CN¹²⁺ at a bond length of 0.3: bounding the mean of (2z² − x² − y²)/2 from both sides by a moment bootstrap

An electron moves around two fixed nuclei on the z axis: A, of charge 7, at z = −0.15, and B, of charge 6, at z = 0.15. Its distances are a from A and b from B. E is the ground-state energy. In atomic units, without the constant Coulomb energy between A and B,
  H = −∇²/2 + V, with V = −7/a − 6/b.
Take it as known from a trial state that E ≤ −47.4528. The trial state's other means are not bounds, however. The task is to bound the mean of (2z² − x² − y²)/2 in the exact state, without a basis set.

Use the prolate spheroidal coordinates λ = 10(a + b)/3 and μ = 10(a − b)/3, and let p = λ² − μ², so that λ ≥ 1, −1 ≤ μ ≤ 1 and V = 20μ/(3p) − 260λ/(3p). The lowest state is unique and has no nodes, so it is a function of λ and μ. With Δ = ∇²,
  |∇λ|² = 400(λ² − 1)/(9p), |∇μ|² = 400(1 − μ²)/(9p), ∇λ·∇μ = 0, Δλ = 800λ/(9p), Δμ = −800μ/(9p).
The quantity to bound is the mean of O = 9/800 − 9λ²/800 − 9μ²/800 + 27λ²μ²/800. In the trial state, which comes from a large variational calculation, this mean is about 0.0110 (computed).

Let ψ be the lowest state, ⟨X⟩ the mean of X with weight |ψ|², and g = ∇ ln ψ. For any function f, ⟨f(H − E)⟩ = 0, which after integrating by parts reads
  ⟨f|g|²/2 + f(V − E) − Δf/4⟩ = 0.
For any vector field Y, integrating by parts gives
  ⟨Y·g + div Y/2⟩ = 0,
where div(h∇v) = ∇h·∇v + hΔv. Here Y and ∇f must stay bounded near the charges, have no jumps, and grow at most like a power, so that no boundary term is left. The bootstrap keeps a few of these identities, forgets that they come from a wave function, and allows any probability distribution of the configuration and of g that satisfies them. The bound is the most extreme mean of any allowed distribution. An identity that this distribution already satisfies can't improve it alone. One that it violates may not either, if other distributions tie with it. To prove a bound, add the identities with multipliers, so that f and Y become sums. Completing the square in g gives
  ⟨f(V − E) − Δf/4 + div Y/2 − |Y|²/(2f)⟩ ≤ 0, provided that f ≥ 0.
As f ≥ 0, this stays true with E raised to −47.4528. Call the function in these brackets U. Then if O + U ≥ C everywhere, ⟨O⟩ ≥ C, and if O − U ≤ C everywhere, ⟨O⟩ ≤ C. “Proved” means that this was verified rigorously for all configurations by Bernstein subdivision. Proved bounds are rounded outwards. Limits are for ε → 0⁺, and a vanishing probability can still add to a mean that is large there. The distributions are rounded, so they meet even the kept identities only to within about 3% of their terms.

Each round scans a list of 26 simple identities for single additions, taking each f with its matching Y. It also looks for groups, by adding all the identities up to some degree and, if they gain, dropping the least useful in turn. It sets aside additions that gain too little, are numerically doubtful, or would bring more than 6 new identities or 14 in all. Of the rest it keeps the one with the largest estimate of ln(old gap/new gap)/(n + 1), even if another has a better bound. Here n is the number of identities added, and the gap is to the trial state's mean of O. Any other additions shown are picked afterwards, and only if their bounds are worse and don't nearly tie. The tests on the distributions also come afterwards, and play no part in the choice.

First the lower bound. Start with (1) and (2):
  (1) f = 1: ⟨|g|²⟩/2 + 20⟨μ/p⟩/3 − 260⟨λ/p⟩/3 − E = 0.
  (2) Y = ∇λ: ⟨∇λ·g⟩ + 400⟨λ/p⟩/9 = 0.
No bound is found with these alone, so the search first adds (3) and (4):
  (3) f = λ³: ⟨λ³|g|²⟩/2 + 200⟨λ/p⟩/3 − 400⟨λ³/p⟩/3 − 260⟨λ⁴/p⟩/3 + 20⟨λ³μ/p⟩/3 − E⟨λ³⟩ = 0.
  (4) Y = λ³∇λ: ⟨λ³∇λ·g⟩ + 1000⟨λ⁴/p⟩/9 − 200⟨λ²/p⟩/3 = 0.
With f = 0.00017λ³ − 0.00011 and Y = (0.0002 + 0.0002λ³)∇λ, ⟨O⟩ ≥ −0.033 is proved.
The allowed distribution with the smallest ⟨O⟩ is about this one (computed), which no wave function has:
  probability 0.89 at λ = 2.14, μ = −0.01 (0.32 from A), with g = −1.39∇λ
  probability 0.11 at λ = 1.05, μ = −1 (on the axis, 0.0075 from A), with g = −4.97∇λ

Round 1. Some of the candidate identities, tested on this distribution with E = −47.4528:
  (5) Y = λμ²∇λ: ⟨λμ²∇λ·g⟩ + 200⟨λ²μ²/p⟩/3 − 200⟨μ²/p⟩/9 = 0.
    Here the left side is −25.5 + 78.9 − 23.8 ≈ 29.6.
  (6) Y = μ∇μ: ⟨μ∇μ·g⟩ + 200⟨1/p⟩/9 − 200⟨μ²/p⟩/3 = 0.
    Here the left side is 0 + 28.2 − 71.5 ≈ −43.3.
  (7) Y = ∇μ: ⟨∇μ·g⟩ − 400⟨μ/p⟩/9 = 0.
    Here the left side is 0 + 47.8 ≈ 47.8.
Adding identities to those kept so far would give (computed):
  (5): ⟨O⟩ ≥ −0.013
  (6): ⟨O⟩ ≥ −0.021
  (7): ⟨O⟩ ≥ −0.031
Keep (5). With f = 0.00037 + 0.000185λ³ and Y = (0.0002 + 0.00027λ³ + 0.001λμ²)∇λ, ⟨O⟩ ≥ −0.014 is proved.
The allowed distribution with the smallest ⟨O⟩ is about this one (computed), which no wave function has:
  probability 0.51 at λ = 2.16, μ = −0.02 (0.32 from A), with g = −1.31∇λ
  probability 0.3 at λ = 1, μ = 0 (between A and B, in the midplane), with g = −0.847∇λ
  probability 0.19 at λ = 1.4, μ = −1 (on the axis, 0.060 from A), with g = −2.67∇λ
  probability 0.43ε at λ = 1, μ = ε − 1 (at A), with g = −2.65∇λ
  probability 0.24ε³ at λ = 1/ε + 1, μ = 0 (far away, in the midplane), with g = −1.46∇λ

Round 2. Some of the candidate identities, tested on this distribution with E = −47.4528:
  (8) Y = λ∇λ: ⟨λ∇λ·g⟩ + 200⟨λ²/p⟩/3 − 200⟨1/p⟩/9 = 0.
    Here the left side is −82.0 + 94.2 − 18.3 ≈ −6.1.
  (7) as above.
    Here the left side is 0 + 18.4 ≈ 18.4.
  (6) as above.
    Here the left side is 0 + 18.3 − 27.5 ≈ −9.2.
Adding identities to those kept so far would give (computed):
  (8): no gain (meaning under about 1% of what is left to gain)
  (6) and (7): ⟨O⟩ ≥ −0.0019
  (7): ⟨O⟩ ≥ −0.0111
  (6): ⟨O⟩ ≥ −0.0099
Keep (6) and (7). With f = 0.00757 + 0.000122λ³ and Y = (0.0093 + 0.00017λ³ + 0.00185λμ²)∇λ + (0.00127 − 0.004μ)∇μ, ⟨O⟩ ≥ −0.0024 is proved.
The allowed distribution with the smallest ⟨O⟩ is about this one (computed), which no wave function has:
  probability 0.607 at λ = 1.65, μ = −0.16 (0.22 from A), with g = −1.25∇λ − 0.24∇μ
  probability 0.2 at λ = 1.08, μ = −0.69 (0.059 from A), with g = −1.35∇λ − 0.522∇μ
  probability 0.16 at λ = 1.83, μ = 1 (on the axis, 0.12 from B), with g = −1.65∇λ + 0.33∇μ
  probability 0.033 at λ = 4.1, μ = 0 (in the midplane), with g = −1.32∇λ − 0.079∇μ
  probability 0.074ε at λ = 1 + ε, μ = 1 (at B), with g = −1.47∇λ + 0.35∇μ

Round 3. Some of the candidate identities, tested on this distribution with E = −47.4528:
  (9) f = λ: ⟨λ|g|²⟩/2 − 200⟨λ/p⟩/9 − 260⟨λ²/p⟩/3 + 20⟨λμ/p⟩/3 − E⟨λ⟩ = 0.
    Here the left side is 48 − 19 − 108 − 0.8 + 78 ≈ −2.
  (8) as above.
    Here the left side is −67.6 + 83.3 − 13.8 ≈ 1.9.
  (10) Y = μ²∇μ: ⟨μ²∇μ·g⟩ + 400⟨μ/p⟩/9 − 800⟨μ³/p⟩/9 = 0.
    Here the left side is −1.74 − 5.81 − 0.80 ≈ −8.35.
Adding identities to those kept so far would give (computed):
  (8) and (9): ⟨O⟩ ≥ −0.0017
  (8): ⟨O⟩ ≥ −0.0017
  (10): ⟨O⟩ ≥ 0.0011
Keep (10). With f = 0.01237 + 0.000069λ³ and Y = (0.0154 + 0.00008λ³ + 0.0021λμ²)∇λ + (0.00248 − 0.007μ − 0.0006μ²)∇μ, ⟨O⟩ ≥ 0.0007 is proved.
The allowed distribution with the smallest ⟨O⟩ is about this one (computed), which no wave function has:
  probability 0.507 at λ = 1.6, μ = −0.08 (0.23 from A), with g = −1.24∇λ − 0.24∇μ
  probability 0.18 at λ = 1.19, μ = −0.71 (0.072 from A), with g = −1.35∇λ − 0.572∇μ
  probability 0.15 at λ = 1.97, μ = −1 (on the axis, 0.15 from A), with g = −1.56∇λ − 0.689∇μ
  probability 0.12 at λ = 1.15, μ = 0.76 (0.059 from B), with g = −1.36∇λ + 0.26∇μ
  probability 0.043 at λ = 4, μ = 0 (in the midplane), with g = −1.22∇λ − 0.15∇μ

Round 4. Some of the candidate identities, tested on this distribution with E = −47.4528:
  (11) f = μ²: ⟨μ²|g|²⟩/2 − 200⟨1/p⟩/9 + 200⟨μ²/p⟩/3 − 260⟨λμ²/p⟩/3 + 20⟨μ³/p⟩/3 − E⟨μ²⟩ = 0.
    Here the left side is 11.5 − 13.6 + 16.4 − 28.6 − 0.3 + 14.9 ≈ 0.3.
  (12) Y = λ²μ∇μ: ⟨λ²μ∇μ·g⟩ + 200⟨λ²/p⟩/9 − 200⟨λ²μ²/p⟩/3 = 0.
    Here the left side is 3.7 + 27.7 − 31.3 ≈ 0.1.
  (13) f = λμ²: ⟨λμ²|g|²⟩/2 − 200⟨λ/p⟩/9 + 400⟨λμ²/p⟩/9 − 260⟨λ²μ²/p⟩/3 + 20⟨λμ³/p⟩/3 − E⟨λμ²⟩ = 0.
    Here the left side is 20.0 − 18.9 + 14.7 − 40.7 − 0.7 + 23.2 ≈ −2.4.
  (14) Y = λμ∇μ: ⟨λμ∇μ·g⟩ + 200⟨λ/p⟩/9 − 200⟨λμ²/p⟩/3 = 0.
    Here the left side is 3.1 + 18.9 − 22.0 ≈ 0.0.
  (15) f = λ²: ⟨λ²|g|²⟩/2 + 200⟨1/p⟩/9 − 200⟨λ²/p⟩/3 − 260⟨λ³/p⟩/3 + 20⟨λ²μ/p⟩/3 − E⟨λ²⟩ = 0.
    Here the left side is 89 + 14 − 83 − 170 − 2 + 141 ≈ −11.
  (16) Y = λ²∇λ: ⟨λ²∇λ·g⟩ + 800⟨λ³/p⟩/9 − 400⟨λ/p⟩/9 = 0.
    Here the left side is −130 + 174 − 38 ≈ 6.
  (9) as above.
    Here the left side is 46 − 19 − 108 − 1 + 77 ≈ −5.
  (8) as above.
    Here the left side is −66.0 + 83.1 − 13.6 ≈ 3.5.
  (17) f = μ: ⟨μ|g|²⟩/2 + 200⟨μ/p⟩/9 − 260⟨λμ/p⟩/3 + 20⟨μ²/p⟩/3 − E⟨μ⟩ = 0.
    Here the left side is −10.1 − 1.9 + 13.3 + 1.6 − 10.8 ≈ −7.9.
  (18) Y = μ∇λ: ⟨μ∇λ·g⟩ + 400⟨λμ/p⟩/9 = 0.
    Here the left side is 12.9 − 6.8 ≈ 6.1.
Adding identities to those kept so far would give (computed):
  (14): no gain
  (15) and (16): ⟨O⟩ ≥ 0.0017
  (11), (12) and (13): ⟨O⟩ ≥ 0.0054
  (8) and (9): ⟨O⟩ ≥ 0.0018
  (17) and (18): ⟨O⟩ ≥ 0.0013
Keep (11), (12) and (13). Leaving one of them out would give, for example (computed):
  (11) and (12) alone: ⟨O⟩ ≥ 0.0012
  (11) and (13) alone: ⟨O⟩ ≥ 0.0031
With f = 0.006778 + 0.0028μ² + 0.000142λ³ − 0.0023λμ² and Y = (0.00913 + 0.0002λ³ − 0.00083λμ²)∇λ + (0.0014 − 0.006μ − 0.0004μ² + 0.0013λ²μ)∇μ, ⟨O⟩ ≥ 0.0052 is proved.

Now the upper bound. Start with (1) and (2).
No bound is found with these alone, so the search first adds (3) and (4).
With f = 0.00028λ³ − 0.0002 and Y = (0.0003 + 0.0003λ³)∇λ, ⟨O⟩ ≤ 0.13 is proved.

Round 1. Adding identities to those kept so far would give (computed):
  (7): no gain
  (14): ⟨O⟩ ≤ 0.060
  (18): no gain
Keep (14). With f = 0.0036 + 0.00021λ³ and Y = (0.005 + 0.0002λ³)∇λ − 0.004λμ∇μ, ⟨O⟩ ≤ 0.061 is proved.
The allowed distribution with the largest ⟨O⟩ is about this one (computed), which no wave function has:
  probability 0.68 at λ = 1.27, μ = −0.65 (0.093 from A), with g = −1.34∇λ − 0.819∇μ
  probability 0.32 at λ = 2.7, μ = −1 (on the axis, 0.26 from A), with g = −1.16∇λ − 1.4∇μ

Round 2. Some of the candidate identities, tested on this distribution with E = −47.4528:
  (19) Y = μ²∇λ: ⟨μ²∇λ·g⟩ + 400⟨λμ²/p⟩/9 = 0.
    Here the left side is −25.3 + 19.7 ≈ −5.6.
  (11) as above.
    Here the left side is 17.5 − 13.8 + 19.5 − 38.5 − 1.4 + 28.8 ≈ 12.1.
  (7) as above.
    Here the left side is −12.0 + 18.8 ≈ 6.8.
  (8) as above.
    Here the left side is −71.0 + 86.1 − 13.8 ≈ 1.3.
  (17) as above.
    Here the left side is −21.8 − 9.4 + 52.8 + 1.9 − 36.2 ≈ −12.7.
  (18) as above.
    Here the left side is 30.1 − 27.1 ≈ 3.0.
Adding identities to those kept so far would give (computed):
  (19): ⟨O⟩ ≤ 0.050
  (11) and (19): ⟨O⟩ ≤ 0.043
  (7): ⟨O⟩ ≤ 0.052
  (8): no gain
  (17) and (18): ⟨O⟩ ≤ 0.050
Keep (11) and (19). With f = 0.00076 + 0.001μ² + 0.0003λ³ and Y = (0.002 − 0.0006μ² + 0.0004λ³)∇λ − 0.002λμ∇μ, ⟨O⟩ ≤ 0.045 is proved.
The allowed distribution with the largest ⟨O⟩ is about this one (computed), which no wave function has:
  probability 0.76 at λ = 1.34, μ = −0.46 (0.13 from A), with g = −1.67∇λ − 0.728∇μ
  probability 0.24 at λ = 2.8, μ = −1 (on the axis, 0.27 from A), with g = −1.22∇λ − 0.671∇μ
  probability 0.37ε at λ = 1, μ = ε − 1 (at A), with g = −0.874∇λ − 0.971∇μ

Round 3. Some of the candidate identities, tested on this distribution with E = −47.4528:
  (7) as above.
    Here the left side is −12.2 + 19.6 ≈ 7.4.
  (17) as above.
    Here the left side is −20.9 − 9.8 + 50.2 + 2.1 − 28.0 ≈ −6.4.
  (18) as above.
    Here the left side is 26.0 − 25.7 ≈ 0.3.
  (8) as above.
    Here the left side is −74.4 + 88.1 − 15.6 ≈ −1.9.
  (6) as above.
    Here the left side is 5.6 + 15.6 − 21.4 ≈ −0.2.
Adding identities to those kept so far would give (computed):
  (6), (7), (8), (17) and (18): ⟨O⟩ ≤ 0.027
  (17) and (18): ⟨O⟩ ≤ 0.042
  (7): ⟨O⟩ ≤ 0.040
  (8): ⟨O⟩ ≤ 0.043
Keep (6), (7), (8), (17) and (18). Leaving one of them out would give, for example (computed):
  (7), (8), (17) and (18) alone: ⟨O⟩ ≤ 0.036
  (6), (7), (17) and (18) alone: ⟨O⟩ ≤ 0.033
With f = 0.02904 − 0.0026μ + 0.0058μ² + 0.000246λ³ and Y = (0.0372 + 0.003λ − 0.0034μ + 0.0016μ² + 0.0002λ³)∇λ + (0.0056 − 0.026μ + 0.0043λμ)∇μ, ⟨O⟩ ≤ 0.0276 is proved.
The allowed distribution with the largest ⟨O⟩ is about this one (computed), which no wave function has:
  probability 0.425 at λ = 1.68, μ = −0.09 (0.24 from A), with g = −1.43∇λ − 0.24∇μ
  probability 0.26 at λ = 1.23, μ = −0.57 (0.099 from A), with g = −1.33∇λ − 0.53∇μ
  probability 0.11 at λ = 1.12, μ = 0.74 (0.057 from B), with g = −1.28∇λ + 0.33∇μ
  probability 0.087 at λ = 2.8, μ = −1 (on the axis, 0.27 from A), with g = −1.28∇λ − 0.457∇μ
  probability 0.081 at λ = 2.92, μ = 1 (on the axis, 0.29 from B), with g = −1.28∇λ + 0.2∇μ
  probability 0.037 at λ = 1.24, μ = −1 (on the axis, 0.036 from A), with g = −1.22∇λ − 0.693∇μ

Round 4. Some of the candidate identities, tested on this distribution with E = −47.4528:
  (20) f = λμ: ⟨λμ|g|²⟩/2 + 20⟨λμ²/p⟩/3 − 260⟨λ²μ/p⟩/3 − E⟨λμ⟩ = 0.
    Here the left side is −6.1 + 2.2 + 17.0 − 9.9 ≈ 3.2.
  (21) Y = λμ∇λ: ⟨λμ∇λ·g⟩ + 200⟨λ²μ/p⟩/3 − 200⟨μ/p⟩/9 = 0.
    Here the left side is 8.3 − 13.1 + 2.1 ≈ −2.7.
  (5) as above.
    Here the left side is −34.1 + 34.3 − 5.6 ≈ −5.4.
  (22) Y = λ²∇μ: ⟨λ²∇μ·g⟩ − 400⟨λ²μ/p⟩/9 = 0.
    Here the left side is −8.48 + 8.73 ≈ 0.25.
  (23) Y = λ∇μ: ⟨λ∇μ·g⟩ − 400⟨λμ/p⟩/9 = 0.
    Here the left side is −5.81 + 6.08 ≈ 0.27.
Adding identities to those kept so far would give (computed):
  (20) and (21): no gain
  (5): ⟨O⟩ ≤ 0.0174
  (22): no gain
  (23): no gain
  (21): no gain
Keep (5). With f = 0.01451 − 0.0013μ + 0.00346μ² + 0.00017λ³ and Y = (0.01698 + 0.0026λ − 0.0016μ + 0.0054μ² + 0.0002λ³ − 0.0026λμ²)∇λ + (0.003 − 0.007μ − 0.00285λμ)∇μ, ⟨O⟩ ≤ 0.0176 is proved.

Together, 0.0052 ≤ ⟨O⟩ ≤ 0.0176.